An exotic atom with one τ⁻, one p̄ and two μ⁻ around a charge 5

One τ⁻, one p̄ and two μ⁻, with masses rounded to 17, 9 and 1, move in the continuum around a fixed point charge, with Coulomb forces alone: H = Σ (pᵢ²/(2mᵢ) − 5/rᵢ) + Σ 1/rᵢⱼ. The μ⁻ are spin-½ fermions. Bound the lowest energy E.

Final and intermediate bounds are rounded outwards (lower ones down, upper ones up). Gaps come from the printed bounds.

1. No repulsion. The 1s orbitals have exponents 85, 45 and 5 and energies −425/2, −225/2 and −25/2, so E ≥ −425/2 − 225/2 − 2·(25/2) = −350.

2. Pair projections. By Cauchy–Schwarz, 1/rᵢⱼ is at least 1/⟨rᵢⱼ⟩ times the projector on both being in 1s. For 1s exponents a and b, ⟨r⟩ = 3/(2a) + 3/(2b) − (3a² + 7ab + 3b²)/(2(a + b)³). With lengths in units of 1/5:
τ⁻p̄: ⟨r⟩ = 3/34 + 3/18 − (3·17² + 7·17·9 + 3·9²)/(2·26³) ≤ 0.1929, and 5/0.1929 ≥ 25.920
τ⁻μ⁻: ⟨r⟩ = 3/34 + 3/2 − (3·17² + 7·17 + 3·1²)/(2·18³) ≤ 1.504, and 5/1.504 ≥ 3.324
p̄μ⁻: ⟨r⟩ = 3/18 + 3/2 − (3·9² + 7·9 + 3·1²)/(2·10³) ≤ 1.513, and 5/1.513 ≥ 3.304
μ⁻μ⁻: ⟨r⟩ = 35/16 ≤ 2.188, and 5/2.188 ≥ 2.285
Leaving 1s costs at least 159.37 for τ⁻, 84.37 for p̄ and 9.37 for μ⁻. The projectors commute, so it's enough to list the extra energy by how many of each species stay in 1s:
(1, 1, 2): 25.920 + 2·3.324 + 2·3.304 + 2.285 = 41.461
(1, 1, 1): 9.37 + 25.920 + 3.324 + 3.304 = 41.918
(1, 1, 0): 2·9.37 + 25.920 = 44.66
(1, 0, 2): 84.37 + 2·3.324 + 2.285 = 93.303
(0, 1, 2): 159.37 + 2·3.304 + 2.285 = 168.263
In all other cases the excitations alone cost more than the first row. The least is at (1, 1, 2), so E ≥ −350 + 41.461 ≥ −308.54.

3. A trial state. The orbital e^(−ar) has ⟨p²⟩ = a² and ⟨1/r⟩ = a, and repels e^(−br) by ab(a² + 3ab + b²)/(a + b)³. Use e^(−83r) for τ⁻, e^(−40r) for p̄ and e^(−3r) for μ⁻, with opposite spins for the two μ⁻.
τ⁻: 83²/34 − 5·83 ≤ −212.38
p̄: 40²/18 − 5·40 ≤ −111.11
μ⁻: 3²/2 − 5·3 = −10.5
τ⁻p̄: ⟨1/r⟩ = 83·40·(83² + 3·83·40 + 40²)/123³ ≤ 32.916
τ⁻μ⁻: ⟨1/r⟩ = 83·3·(83² + 3·83·3 + 3²)/86³ ≤ 2.993
p̄μ⁻: ⟨1/r⟩ = 40·3·(40² + 3·40·3 + 3²)/43³ ≤ 2.972
μ⁻μ⁻: ⟨1/r⟩ = 5·3/8 = 1.875
E ≤ −212.38 − 111.11 − 2·10.5 + 32.916 + 2·2.993 + 2·2.972 + 1.875 ≤ −297.76.

Result: −308.54 ≤ E ≤ −297.76. The gap is 20.6% of the trial energy's rise above step 1, 52.24. The trial orbitals correspond to charges of about 4.88 for τ⁻, 4.44 for p̄ and 3.00 for μ⁻.

Second case. One τ⁻, one p̄ and two μ⁻, with masses rounded to 17, 9 and 1, move in the continuum around a fixed point charge, with Coulomb forces alone: H = Σ (pᵢ²/(2mᵢ) − 8/rᵢ) + Σ 1/rᵢⱼ.

1. No repulsion. The 1s orbitals have exponents 136, 72 and 8 and energies −544, −288 and −32, so E ≥ −544 − 288 − 2·32 = −896.

2. Pair projections. With lengths in units of 1/8:
τ⁻p̄: ⟨r⟩ = 3/34 + 3/18 − (3·17² + 7·17·9 + 3·9²)/(2·26³) ≤ 0.1929, and 8/0.1929 ≥ 41.47
τ⁻μ⁻: ⟨r⟩ = 3/34 + 3/2 − (3·17² + 7·17 + 3·1²)/(2·18³) ≤ 1.504, and 8/1.504 ≥ 5.31
p̄μ⁻: ⟨r⟩ = 3/18 + 3/2 − (3·9² + 7·9 + 3·1²)/(2·10³) ≤ 1.513, and 8/1.513 ≥ 5.28
μ⁻μ⁻: ⟨r⟩ = 35/16 ≤ 2.188, and 8/2.188 ≥ 3.65
Leaving 1s costs at least 408 for τ⁻, 216 for p̄ and 24 for μ⁻.
(1, 1, 2): 41.47 + 2·5.31 + 2·5.28 + 3.65 = 66.3
(1, 1, 1): 24 + 41.47 + 5.31 + 5.28 = 76.06
(1, 1, 0): 2·24 + 41.47 = 89.47
(1, 0, 2): 216 + 2·5.31 + 3.65 = 230.27
(0, 1, 2): 408 + 2·5.28 + 3.65 = 422.21
In all other cases the excitations alone cost more than the first row. The least is at (1, 1, 2), so E ≥ −896 + 66.3 = −829.7.

3. A trial state. Use e^(−134r) for τ⁻, e^(−67r) for p̄ and e^(−6r) for μ⁻, with opposite spins for the two μ⁻.
τ⁻: 134²/34 − 8·134 ≤ −543.8
p̄: 67²/18 − 8·67 ≤ −286.6
μ⁻: 6²/2 − 8·6 = −30
τ⁻p̄: ⟨1/r⟩ = 134·67·(134² + 3·134·67 + 67²)/201³ ≤ 54.60
τ⁻μ⁻: ⟨1/r⟩ = 134·6·(134² + 3·134·6 + 6²)/140³ ≤ 5.98
p̄μ⁻: ⟨1/r⟩ = 67·6·(67² + 3·67·6 + 6²)/73³ ≤ 5.93
μ⁻μ⁻: ⟨1/r⟩ = 5·6/8 = 3.75
E ≤ −543.8 − 286.6 − 2·30 + 54.60 + 2·5.98 + 2·5.93 + 3.75 ≤ −808.2.

Result: −829.7 ≤ E ≤ −808.2. The gap is 24.5% of the trial energy's rise above step 1, 87.8. The trial orbitals correspond to charges of about 7.88 for τ⁻, 7.44 for p̄ and 6.00 for μ⁻.

Third case. One τ⁻, one p̄ and two μ⁻, with masses rounded to 17, 9 and 1, move in the continuum around a fixed point charge, with Coulomb forces alone: H = Σ (pᵢ²/(2mᵢ) − 10/rᵢ) + Σ 1/rᵢⱼ.

1. No repulsion. The 1s orbitals have exponents 170, 90 and 10 and energies −850, −450 and −50, so E ≥ −850 − 450 − 2·50 = −1400.

2. Pair projections. With lengths in units of 1/10:
τ⁻p̄: ⟨r⟩ = 3/34 + 3/18 − (3·17² + 7·17·9 + 3·9²)/(2·26³) ≤ 0.1929, and 10/0.1929 ≥ 51.84
τ⁻μ⁻: ⟨r⟩ = 3/34 + 3/2 − (3·17² + 7·17 + 3·1²)/(2·18³) ≤ 1.504, and 10/1.504 ≥ 6.64
p̄μ⁻: ⟨r⟩ = 3/18 + 3/2 − (3·9² + 7·9 + 3·1²)/(2·10³) ≤ 1.513, and 10/1.513 ≥ 6.60
μ⁻μ⁻: ⟨r⟩ = 35/16 ≤ 2.188, and 10/2.188 ≥ 4.57
Leaving 1s costs at least 637.5 for τ⁻, 337.5 for p̄ and 37.5 for μ⁻.
(1, 1, 2): 51.84 + 2·6.64 + 2·6.60 + 4.57 = 82.89
(1, 1, 1): 37.5 + 51.84 + 6.64 + 6.60 = 102.58
(1, 1, 0): 2·37.5 + 51.84 = 126.84
(1, 0, 2): 337.5 + 2·6.64 + 4.57 = 355.35
(0, 1, 2): 637.5 + 2·6.60 + 4.57 = 655.27
In all other cases the excitations alone cost more than the first row. The least is at (1, 1, 2), so E ≥ −1400 + 82.89 ≥ −1317.2.

3. A trial state. Use e^(−168r) for τ⁻, e^(−85r) for p̄ and e^(−8r) for μ⁻, with opposite spins for the two μ⁻.
τ⁻: 168²/34 − 10·168 ≤ −849.8
p̄: 85²/18 − 10·85 ≤ −448.6
μ⁻: 8²/2 − 10·8 = −48
τ⁻p̄: ⟨1/r⟩ = 168·85·(168² + 3·168·85 + 85²)/253³ ≤ 69.04
τ⁻μ⁻: ⟨1/r⟩ = 168·8·(168² + 3·168·8 + 8²)/176³ ≤ 7.97
p̄μ⁻: ⟨1/r⟩ = 85·8·(85² + 3·85·8 + 8²)/93³ ≤ 7.89
μ⁻μ⁻: ⟨1/r⟩ = 5·8/8 = 5
E ≤ −849.8 − 448.6 − 2·48 + 69.04 + 2·7.97 + 2·7.89 + 5 ≤ −1288.6.

Result: −1317.2 ≤ E ≤ −1288.6. The gap is 25.7% of the trial energy's rise above step 1, 111.4. The trial orbitals correspond to charges of about 9.88 for τ⁻, 9.44 for p̄ and 8.00 for μ⁻.